Metropolis dynamics of a binary source with two bits of memory

A doubly infinite stationary sequence of bits continues with a 1 after 00, 01, 10 and 11 with probabilities 3/4, 2/3, 3/4 and 1/4. Each site flips at the rate min(1, new probability/old probability). Bound the generator's gap Δ in equilibrium.

All bounds are rounded outwards (lower ones down, upper ones up), and the certificate's g − Σa is rounded down. The percentage width comes from the printed bounds.

Minus the generator is H = Σhᵢ, where hᵢ flips site i (the dot), and is a projector times the sum g of its two rates:
context | 0 → 1 | 1 → 0 | g
00·00 00·01 10·00 10·01 | 1 | 1/4 | 5/4
00·10 01·00 01·01 10·10 | 1 | 1/6 | 7/6
00·11 10·11 11·00 11·01 | 1 | 1 | 2
01·10 | 1 | 2/3 | 5/3
01·11 11·10 | 1/4 | 1 | 5/4
11·11 | 1/24 | 1 | 25/24

Path coupling gives Δ ≥ κ if a one-site difference between two copies always heals faster, by κ, than it spreads. It spreads to a neighbour at the difference of that neighbour's two flip rates. The worst contexts, one for each net rate:
context | healing rate | spreading rates at offsets −2,−1,1,2 | net
0001·1100 | 5/4 | 0, 3/4, 5/6, 5/6 | −7/6
0101·1010 | 5/3 | 3/4, 3/4, 3/4, 3/4 | −4/3
0011·1011 | 5/4 | 5/6, 5/6, 3/4, 5/24 | −11/8
0011·1010 | 5/4 | 5/6, 5/6, 3/4, 3/4 | −23/12
0011·1100 | 25/24 | 5/6, 5/6, 5/6, 5/6 | −55/24
So it fails.

On 2 free sites (in parentheses) between fixed ones, the slowest blocks of H are
00(00,01,10,11)00 (and 3 more with this spectrum): [[24,−12,−12,0], [−3,15,0,−12], [−3,0,15,−12], [0,−2,−2,4]]/12, characteristic polynomial x(4x − 5)(12x² − 43x + 33), eigenvalues 0, (43 − √265)/24, 5/4, (43 + √265)/24
00(00,01,10,11)11 (and 3 more with this spectrum): [[8,−4,−4,0], [−4,8,0,−4], [−1,0,2,−1], [0,−4,−4,8]]/4, eigenvalues 0, 1, 2, 7/2
01(00,01,10,11)10: [[24,−12,−12,0], [−2,5,0,−3], [−2,0,5,−3], [0,−12,−12,24]]/12, eigenvalues 0, 5/12, 2, 29/12
01(00,01,10,11)11 (and 1 more with this spectrum): [[48,−24,−24,0], [−24,30,0,−6], [−4,0,5,−1], [0,−24,−24,48]]/24, characteristic polynomial x(x − 2)(96x² − 332x + 165), eigenvalues 0, (83 − √2929)/48, 2, (83 + √2929)/48
11(00,01,10,11)11: [[48,−24,−24,0], [−24,25,0,−1], [−24,0,25,−1], [0,−24,−24,48]]/24, eigenvalues 0, 25/24, 2, 73/24

On 3 free sites, the slowest blocks of H are
00(000,001,010,011,100,101,110,111)10 (and 3 more with this spectrum): [[36,−12,−12,0,−12,0,0,0], [−2,26,0,−12,0,−12,0,0], [−3,0,27,−12,0,0,−12,0], [0,−12,−8,32,0,0,0,−12], [−3,0,0,0,27,−12,−12,0], [0,−3,0,0,−2,8,0,−3], [0,0,−2,0,−2,0,7,−3], [0,0,0,−12,0,−12,−12,36]]/12, eigenvalues 0, 0.497, 1.15, 2.05, 2.34, …
01(000,001,010,011,100,101,110,111)10: [[72,−24,−24,0,−24,0,0,0], [−4,52,0,−24,0,−24,0,0], [−6,0,54,−24,0,0,−24,0], [0,−24,−16,46,0,0,0,−6], [−4,0,0,0,52,−24,−24,0], [0,−4,0,0,−4,9,0,−1], [0,0,−16,0,−24,0,46,−6], [0,0,0,−24,0,−24,−24,72]]/24, eigenvalues 0, 0.580, (49 − 3√65)/24, 2.27, 2.53, …

A short certificate, checked exactly, is M = 0.5{h₁,h₂} + 0.5{h₂,h₃} + {h₁,h₃} + ΣᵢΣ_P aᵢ(P) g(P) Pᵢ ≥ 0, where h = Σg(P) P, with one projector P for each context:
context | g | a₁, a₂, a₃ | g − Σa
00·00 | 5/4 | 0.4, 0.35, 0.31 | 0.19
00·01 | 5/4 | −0.2, 0.8, 0.46 | 0.19
00·10 | 7/6 | 0.2, −0.1, 0.87 | 0.196
00·11 | 2 | 0.85, 0.15, 0.81 | 0.19
01·00 | 7/6 | 0.89, −0.11, 0.19 | 0.196
01·01 | 7/6 | 0.35, 0.48, 0.14 | 0.196
01·10 | 5/3 | 0.65, 0.15, 0.67 | 0.196
01·11 | 5/4 | 0.81, 0.32, −0.07 | 0.19
10·00 | 5/4 | 0.4, 0.8, −0.14 | 0.19
10·01 | 5/4 | 0.35, 0.35, 0.36 | 0.19
10·10 | 7/6 | 0.15, 0.48, 0.34 | 0.196
10·11 | 2 | 0.76, 0.56, 0.49 | 0.19
11·00 | 2 | 0.8, 0.15, 0.86 | 0.19
11·01 | 2 | 0.48, 0.56, 0.77 | 0.19
11·10 | 5/4 | −0.07, 0.32, 0.81 | 0.19
11·11 | 25/24 | 0.4, 0.05, 0.4 | 0.191
The anticommutators have total weight 1 at each distance up to 2, as in H², and farther terms commute and have products ≥ 0. So the translates of M add up to at most H² − 0.19H, and Δ ≥ 0.19.

The transfer matrix on 00, 01, 10, 11 is [[3,9,0,0], [0,0,4,8], [3,9,0,0], [0,0,9,3]]/12. From x(x − 1)(16x² + 8x + 5) = 0 its top eigenvalue is 1, with left vector (3, 9, 9, 8) and right (1, 1, 1, 1). So P(000) = 3/116, P(001) = 9/116, P(010) = 3/29, P(011) = 6/29, P(100) = 9/116, P(101) = 27/116, P(110) = 6/29, P(111) = 2/29.

Upper bounds. A test function Σₓe^(ikx)uₓ gives Δ ≤ f/S, its Dirichlet form over its variance, per site. Below, [w] is 1 where the string w occurs and 0 elsewhere. For u = [0] at k = 2π/3, f sums probability × rate × |change|² over one direction of each move that contributes: 0(1→0)0 3/29 × 1/4 × 1; 0(1→0)10 9/58 × 1/6 × 1; 0(1→0)11 3/58 × 1 × 1; 01(1→0)0 9/58 × 1/6 × 1; 01(1→0)10 9/232 × 2/3 × 1; 01(1→0)11 3/232 × 1 × 1; 11(1→0) 2/29 × 1 × 1. S is the Fourier sum of the covariances at all distances, and both come from unrounded values. The best few distinct bounds from each length of string, with k the best multiple of π/2 or π/3 for each u:
u | mean | covariance at distance 0, 1, … | k | S | f | Δ ≤
[0] | 12/29 | 204/841, −57/841, −141/3364 | 2π/3 | 1332/2813 | 55/232 | 0.501
[01] | 9/29 | 180/841, −81/841, −63/3364 | 2π/3 | 1260/2813 | 73/232 | 0.703
[11] | 8/29 | 168/841, −6/841, −99/1682 | 2π/3 | 984/2813 | 49/232 | 0.604
[011] | 6/29 | 138/841, −36/841, −36/841 | 2π/3 | 978/2813 | 8/29 | 388/489
[101] | 27/116 | 0.179, −729/13456, 27/6728 | 2π/3 | 0.3335 | 365/1856 | 0.590
[0110] | 9/58 | 441/3364, −81/3364, −81/3364, 459/13456 | 2π/3 | 1575/5626 | 297/1856 | 0.572
Optimizing u on 3, 4, 5, 7, 9 sites (4, 8, 16, 64, 256 parameters, 0.7 s) gives Δ ≤ 0.432, 0.419, 0.414, 0.413, 0.413 at k = 31π/48.

Lower bounds. Let εₘ be the least nonzero level of m consecutive terms with the worst fixed boundary. Terms more than 2 apart commute, so their products are ≥ 0, and ‖h‖ ≤ 2. Squaring the block and adding its translates, as Knabe did, then gives Δ ≥ (mεₘ − 2² × 2)/(m − 2), which no length below makes positive. More flexibly, a semidefinite program makes Σᵢⱼhᵢhⱼ/(m − |i − j|) − γΣhᵢ/m + Y⊗1 − 1⊗Y ≥ 0 on the block, where Y acts on the excited states of m − 1 terms, within each class of strings that they connect. Over all translates Y cancels and only distant products are missing, so H² ≥ γH and Δ ≥ γ.
m | largest matrix | εₘ ≥ | that boundary | unknowns in Y | γ | seconds
3 | 8 | 0.4974 | 00…10 | 96 | 0.290 | 0.08
4 | 16 | 0.5008 | 01…11 | 448 | 0.356 | 0.2
5 | 32 | 0.4213 | 01…10 | 1920 | 0.384 | 3
6 | 64 | 0.4486 | 00…10 | 7936 | 0.399 | 90
7 | 128 | 0.4485 | 01…11 | – | not run | 0.2
8 | 256 | 0.4168 | 01…10 | – | not run | 0.8

What mattered at m = 5. Each version of that inequality is limited by a worst block state (uncertified), whose products at distance 0, 1, … add up to about the best γ, in units of its energy. With Y = 0 it has 21, 24, 10, 24, 21% of its energy on successive terms, whereas Y forces equal shares.
version | % of its energy in the leading contexts | products by distance | γ
Y = 0 | 01·01: 17, 10·10: 17, 01·11: 15, 11·10: 15, the rest: 36 | 1.4018, −0.8979, −0.4364, 0.0185, 0.0024 | 0.0884
no products beyond distance 2 | 01·01: 16, 10·10: 16, 10·11: 15, 11·01: 15, the rest: 38 | 1.483, −0.707, −0.456 | 0.320
full | 10·11: 16, 11·01: 16, 01·01: 15, 10·10: 15, the rest: 38 | 1.516, −0.695, −0.470, 0.024, 0.010 | 0.384

So 0.399 ≤ Δ ≤ 0.413, a width of 3.4% of the upper bound.